Chiral 3-state clock chain, with J₁, J₂, J₃ and D₁

An infinite chain has angles φ that are multiples of 120°. The energy is the sum over i of w = J₁·2cos(φᵢ − φᵢ₋₁) + J₂·2cos(φᵢ − φᵢ₋₂) + J₃·2cos(φᵢ − φᵢ₋₃) + D₁·2cos(φᵢ − φᵢ₋₁ − 120°). Bound the least energy per site, E₀, over all sequences, for (J₁, J₂, J₃, D₁) = (2, 2, 2, 1), (5, 1, 5, −7) and (3, −1, 2, −2).

Only the turns φᵢ − φᵢ₋₁ matter. Write each as a digit, in units of 120°. A sequence is a walk v → v′ on 9 states, the last two symbols, and w(x) is the cost of appending x. For any function u, u(v′) − u(v) telescopes, so E₀ ≥ min [w + u(v′) − u(v)] over all steps. Any cycle's mean cost is an upper bound, and the best u reaches the minimum mean cycle.

For (2, 2, 2, 1), no step is cheaper than appending 2 to 00, so E₀ ≥ −2 − 2 − 2 − 1 = −7. Let fₖ(v) = min [w + fₖ₋₁(v′)], with f₀ = 0, be the least cost of k steps from v.

v | w(0) | w(1) | w(2) | f₁ | f₂ | f₃ | f₄
00 | 11 | −4 | −7 | −7 | −14 | −15 | −22
01 | −1 | −4 | 5 | −4 | −5 | −12 | −13
02 | −1 | 8 | −7 | −7 | −8 | −15 | −22
10 | 5 | −4 | −1 | −4 | −8 | −9 | −16
11 | −1 | 2 | −1 | −1 | −8 | −9 | −16
12 | 5 | 2 | −7 | −7 | −8 | −15 | −22
20 | 5 | 2 | −7 | −7 | −14 | −15 | −22
21 | 5 | −4 | −1 | −4 | −8 | −12 | −16
22 | −1 | 2 | −1 | −1 | −8 | −15 | −16

Cutting the walk into free pieces of k steps gives E₀ ≥ min fₖ/k = −7, −7, −5, −11/2. Karp's algorithm finds the cycle (022), which gives E₀ ≤ −5, leaving gaps of 13%, 13%, 0, 3.1%. Gaps are relative to the full range of the energy per site, from the minimum to the maximum mean cycle, 16. Take u = min [fₖ + 5k] over k = 0 to 4. Then no excess Δ = w + u(v′) − u(v) + 5 is negative:

v | u | Δ(0) | Δ(1) | Δ(2)
00 | −4 | 16 | 5 | 0
01 | 0 | 4 | 1 | 8
02 | −2 | 2 | 15 | 0
10 | 0 | 6 | 1 | 2
11 | 0 | 4 | 7 | 2
12 | −2 | 8 | 9 | 0
20 | −4 | 10 | 11 | 0
21 | 0 | 10 | 1 | 2
22 | 0 | 0 | 7 | 4

Δ vanishes along 22 → 20 → 02 → 22, which repeats (022), so E₀ = −J₂ − J₃ − D₁ = −5. No other cycle ties. A cheapest fault, …(022) 02022 (022)…, pays 2 on 02 → 20. Now vary J₂ alone. As E₀ is concave, certificates at the crossings and limits (not shown) prove the whole table.

a ground state | E₀ | range
(12) | (4J₂ − 7)/2 | J₂ ≤ −1/2
(122) | J₂ − 4 | −1/2 ≤ J₂ ≤ 1/2
(022) | −3 − J₂ | J₂ ≥ 1/2

For (5, 1, 5, −7), no step is cheaper than appending 1 to 00, so E₀ ≥ −5 − 1 − 5 − 14 = −25.

v | w(0) | w(1) | w(2) | f₁ | f₂ | f₃ | f₄
00 | 29 | −25 | −4 | −25 | −50 | −60 | −73
01 | 11 | −25 | 14 | −25 | −35 | −48 | −73
02 | 11 | −7 | −4 | −7 | −32 | −51 | −61
10 | 14 | −25 | 11 | −25 | −50 | −60 | −73
11 | 11 | −10 | −1 | −10 | −23 | −48 | −58
12 | 26 | −22 | −4 | −22 | −47 | −57 | −70
20 | 14 | −10 | −4 | −10 | −35 | −45 | −58
21 | 26 | −25 | −1 | −25 | −35 | −48 | −73
22 | 11 | −22 | 11 | −22 | −47 | −57 | −70

So E₀ ≥ min fₖ/k = −25, −25, −20, −73/4. Karp's algorithm finds the cycle (112), which gives E₀ ≤ −16, leaving gaps of 20%, 20%, 8.9%, 5.0%. Gaps are relative to the full range, 45. Take u = min [fₖ + 16k] over k = 0 to 4. Then no excess Δ = w + u(v′) − u(v) + 16 is negative:

v | u | Δ(0) | Δ(1) | Δ(2)
00 | −18 | 45 | 0 | 27
01 | −9 | 18 | 0 | 24
02 | −3 | 27 | 3 | 0
10 | −18 | 30 | 0 | 42
11 | 0 | 9 | 6 | 0
12 | −15 | 54 | 0 | 12
20 | −3 | 15 | 0 | 12
21 | −9 | 33 | 0 | 9
22 | −15 | 39 | 0 | 27

Δ vanishes along 12 → 21 → 11 → 12, which repeats (112), so E₀ = J₂ + D₁ − J₁ − J₃ = −16. No other cycle ties. A cheapest fault, …(112) 1112 (112)…, pays 6 on 11 → 11. Now vary D₁ alone.

a ground state | E₀ | range
(1) | 4 + 2D₁ | D₁ ≤ −13
(112) | D₁ − 9 | −13 ≤ D₁ ≤ −1
(1122) | (D₁ − 19)/2 | −1 ≤ D₁ ≤ 1
(122) | −9 | 1 ≤ D₁ ≤ 3
(022) | −6 − D₁ | D₁ ≥ 3

For (3, −1, 2, −2), no step is cheaper than appending 1 to 12, so E₀ ≥ −3 − 2 − 2 − 4 = −11.

v | w(0) | w(1) | w(2) | f₁ | f₂ | f₃ | f₄
00 | 10 | −8 | −2 | −8 | −16 | −21 | −32
01 | 7 | −8 | 1 | −8 | −13 | −24 | −32
02 | 7 | −5 | −2 | −5 | −13 | −21 | −29
10 | 4 | −8 | 4 | −8 | −16 | −21 | −32
11 | 7 | −2 | −5 | −5 | −16 | −24 | −32
12 | 13 | −11 | −2 | −11 | −19 | −27 | −35
20 | 4 | −2 | −2 | −2 | −10 | −15 | −26
21 | 13 | −8 | −5 | −8 | −16 | −24 | −32
22 | 7 | −11 | 4 | −11 | −19 | −27 | −35

So E₀ ≥ min fₖ/k = −11, −19/2, −9, −35/4. Karp's algorithm finds the cycle (12), which gives E₀ ≤ −8, leaving gaps of 17%, 8.3%, 5.6%, 4.2%. Gaps are relative to the full range, 18. Take u = min [fₖ + 8k] over k = 0 to 4. Then no excess Δ = w + u(v′) − u(v) + 8 is negative:

v | u | Δ(0) | Δ(1) | Δ(2)
00 | 0 | 18 | 0 | 6
01 | 0 | 15 | 0 | 6
02 | 0 | 15 | 3 | 3
10 | 0 | 12 | 0 | 12
11 | 0 | 15 | 6 | 0
12 | −3 | 24 | 0 | 6
20 | 0 | 12 | 6 | 6
21 | 0 | 21 | 0 | 0
22 | −3 | 18 | 0 | 12

Δ vanishes along 12 → 21 → 12, which repeats (12), so E₀ = (4J₂ + D₁ − 2J₁ − 2J₃)/2 = −8. Other cycles, such as (112), have no excess either. In all, 4 steps on 3 states lie on such cycles. The largest eigenvalue of their adjacency matrix is the root 1.3247 of x³ − x − 1, whose logarithm, 0.281, is the residual entropy per site. Now vary D₁ alone.

a ground state | E₀ | range
(1) | 2 + 2D₁ | D₁ ≤ −8
(112) | D₁ − 6 | −8 ≤ D₁ ≤ −2
(12) | (D₁ − 14)/2 | −2 ≤ D₁ ≤ 2
(122) | −6 | 2 ≤ D₁ ≤ 5
(022) | −1 − D₁ | D₁ ≥ 5